Delsarte–Yudin and Cohn–Woo three-point bounds for 24 particles on the sphere S² with the long-range repulsion −√r

N = 24 classical particles lie on the unit sphere in ℝ³, and r is the chord between two. The energy E sums −√r over all 276 pairs, and E₀ is its minimum.

Bounds are rounded outwards (lower ones down, upper ones up). The percentages that pairs and triples leave or close come from the printed bounds.

With t = x·y = 1 − r²/2, a pair has f(t) = −(2 − 2t)^(1/4). The zonal polynomials of S² are P₁ = t, P₂ = (3t² − 1)/2, P₃ = (5t³ − 3t)/2, P₄ = (35t⁴ − 30t² + 3)/8, P₅ = (63t⁵ − 70t³ + 15t)/8, P₆ = (231t⁶ − 315t⁴ + 105t² − 5)/16, P₇ = (429t⁷ − 693t⁵ + 315t³ − 35t)/16, … By the addition theorem, each structure factor S_k = 1 + (1/12) Σ_pairs P_k(t) is a sum of squares. For h = Σ c_k P_k,
E = 288 c₀ − 12 h(1) + Σ_pairs (f − h) + 12 Σ_(k≥1) c_k S_k,
so E₀ ≥ 288 c₀ − 12 h(1) if h ≤ f and c₁, c₂, … ≥ 0.

Where should h touch f? The uniform moments are ⟨t^j⟩ = 0, 1/3, 0, 1/5, 0, 1/7, 0, 1/9, … If S₁ to S_m vanished, a particle's 23 partners would have Σ t^j = 24⟨t^j⟩ − 1 = −1, 7, −1, 19/5, −1, 17/7, −1, 5/3, … up to j = m. Rule m, the Gauss or Radau quadrature for these sums, puts w partners at each root t of a polynomial. As f's derivatives are nonnegative, its Hermite interpolant there is an h ≤ f. Each has c_k ≥ 0, and proves E₀ ≥ 12 Σ w f. The last column is the rule's own 1 + Σ w P_(m+1)(t), which no real configuration can make negative. All entries are calculated from the unrounded t and w.
m | polynomial | t (w) | f(t) | lower bound | S_(m+1)
1 | 23t + 1 | −1/23 (23) | −1.202 | −331.8 | −10
2 | (t + 1)(11t − 3) | −1 (5.71), 3/11 (17.29) | −1.414, −1.098 | −324.78 | −11
3 | 10t² + t − 3 | −3/5 (11.36), 1/2 (11.64) | −1.337, −1.000 | −322.03 | −7.0
4 | (t + 1)(15t² − 4t − 3) | −1 (2.5), −1/3 (11.57), 3/5 (8.93) | −1.414, −1.278, −0.9457 | −321.200 | −6.7
5 | 25t³ + 5t² − 13t − 1 | −0.792 (6.14), −0.076 (9.94), 0.668 (6.91) | −1.376, −1.211, −0.9027 | −320.824 | −4.2
6 | (t + 1)(35t³ − 5t² − 15t + 1) | −1 (1.33), −0.621 (7.07), 0.066 (8.64), 0.698 (5.95) | −1.414, −1.342, −1.169, −0.8815 | −320.7099 | −2.8
7 | 70t⁴ + 35t³ − 45t² − 15t + 3 | −0.891 (3.3), −0.465 (6.62), 0.146 (7.55), 0.710 (5.52) | −1.395, −1.308, −1.143, −0.8725 | −320.6786 | 0.88
At m = 8, the rule has a root outside (−1, 1). Rule 7 has S₉ = 7.4, S₁₀ = 0.36, S₁₁ = −2.2, S₁₂ = 1.2, S₁₃ = −0.013. Imposing S_k ≥ 0 up to k = 24 gives −320.6735.

For an explicit h of degree 6, round the nodes to −1, −0.6, −0.6, 0.1, 0.1, 0.7, 0.7 (doubled where h is tangent). Calculated unrounded and shown to 6 decimals, f's divided differences are
order 0: −1.414214, −1.337481, −1.337481, −1.158292, −1.158292, −0.880112, −0.880112
order 1: 0.191832, 0.208981, 0.255983, 0.321748, 0.463634, 0.733426
order 2: 0.042872, 0.067146, 0.093949, 0.236477, 0.449654
order 3: 0.022067, 0.03829, 0.109637, 0.355295
order 4: 0.014749, 0.054882, 0.188968
order 5: 0.023608, 0.103143
order 6: 0.046785
h = −1.414214 + 0.191832(t + 1) + 0.042872(t + 1)(t + 0.6) + 0.022067(t + 1)(t + 0.6)² + 0.014749(t + 1)(t + 0.6)²(t − 0.1) + 0.023608(t + 1)(t + 0.6)²(t − 0.1)² + 0.046785(t + 1)(t + 0.6)²(t − 0.1)²(t − 0.7)
= −1.189278 + 0.298545t + 0.107904t² + 0.045984t³ + 0.049332t⁴ + 0.084429t⁵ + 0.046785t⁶
= −1.13676 + 0.362319 P₁ + 0.122405 P₂ + 0.055917 P₃ + 0.025858 P₄ + 0.010721 P₅ + 0.003241 P₆.
Here f − h = (t + 1)(t + 0.6)²(t − 0.1)²(t − 0.7)² f⁽⁷⁾(ξ)/5040 ≥ 0, h(1) = −0.556299 and E₀ ≥ −320.712.

Could real particles follow rule 7? Call its shells A, B, C, D. The polynomials ℓ_a = Σ ℓ_ak P_k that are 1 on shell a and 0 on the others are 0.1163 − 0.432 P₁ + 0.3686 P₂ − 0.5656 P₃, 0.3397 − 0.1935 P₁ + 0.0765 P₂ + 1.3084 P₃, 0.2211 − 0.1432 P₁ − 1.2044 P₂ − 1.1193 P₃, 0.3229 + 0.7687 P₁ + 0.7594 P₂ + 0.3765 P₃. Sums of their products would be uniform averages, so a pair in shell c, at t, would carry 24 Σ ℓ_ak ℓ_bk P_k(t)/n_k − ℓ_a(1)δ_bc − ℓ_b(1)δ_ac triangles with the other sides a and b, where n_k = 1, 3, 5, 7 counts harmonics. The table uses the unrounded t and ℓ, and takes each triangle on one of its sides.
ab on c | Gram determinant | count
AA on A | −2.796 | −0.003
AB on A | −1.542 | 0.01
AC on A | −0.378 | 0.013
AD on A | 0.036 | 2.284
BB on A | −0.611 | −0.012
BC on A | 0.089 | 3.468
BD on A | 0.074 | 3.157
CC on A | 0.126 | 3.982
CD on A | −0.504 | 0.089
DD on A | −1.702 | −0.007
BB on B | 0.151 | 2.182
BC on B | 0.609 | 1.783
BD on B | 0.37 | 1.663
CC on B | 0.722 | 1.789
CD on B | 0.162 | 2.25
DD on B | −0.694 | 0.035
CC on C | 0.943 | 1.523
CD on C | 0.483 | 1.717
DD on C | 0.117 | 1.793
DD on D | 0.203 | 2.033
The count is negative for AA on A, BB on A and DD on A. The count is positive, although a negative determinant forbids the triangle, for AB on A, AC on A, CD on A and DD on B.

For three distinct particles x, y, z let u = x·y, v = x·z, p = y·z − uv and q = (1 − u²)(1 − v²). The zonal polynomials of the azimuths about x become Q₀ = 1, Q₁ = p, Q₂ = 2p² − q, Q₃ = 4p³ − 3pq, Q₄ = 8p⁴ − 8p²q + q², Q₅ = 16p⁵ − 20p³q + 5pq², … Averaged over triples, M_k[i, j] = 22⟨u^i v^j Q_k⟩ + ⟨u^(i+j) (1 − u²)^k⟩ is positive semidefinite, by the same addition theorem, and the Gram determinant requires q ≥ p². A semidefinite program adds this up to total degree D, and interval arithmetic verifies its bound.
D | moments | nearest shells t (w) with w > 0.06, uncertified | lower bound | seconds
14 | 146 | …, −0.61 (2.8), −0.42 (4.2), 0.06 (4.8), 0.26 (3.2), 0.71 (5.4) | no gain | 2.8
16 | 203 | …, 0.06 (4), 0.23 (3.6), 0.44 (0.3), 0.71 (5.2), 0.77 (0.1) | −320.6721 | 18

The best of 1000 numerical descents has, numerically, the point group O and the same distances around every particle, with t from −0.965 to 0.745. Its verified energy gives −320.6721 ≤ E₀ ≤ −320.6619. Random positions average −312.258, so the correlation energy (the amount that the upper bound saves) is 8.404. Pairs alone leave 0.14% of the correlation energy. Triples close 0% of that at D = 14 and 12.1% at D = 16, leaving 0.12%.

At D = 16 the gain over pairs (uncertified) falls to 92% without q ≥ p², 90% without M₀, 23% without M₁, 37% without M₂, 22% without M₃ and 93% without M₄. It stays above 95% without M₅. These tests don't cover the other constraints. S₁ to S₁₀ are 0, 0, 0, 0, 0, 0.00091, 0, 1.7, 5.7, 0.27 in the relaxed optimum (where 0 means under 10⁻⁴) and 0, 0, 0, 0.0019, 0, 0.020, 0, 2.5, 4.1, 0.78 in the trial. On the trial, the certificate's slack comes from penalized triangles (74%), the S_k (10%) and smaller terms (16%). No pair's slack can exceed the gap, so interval bounds on it show that a ground state has every r ≥ 0.32.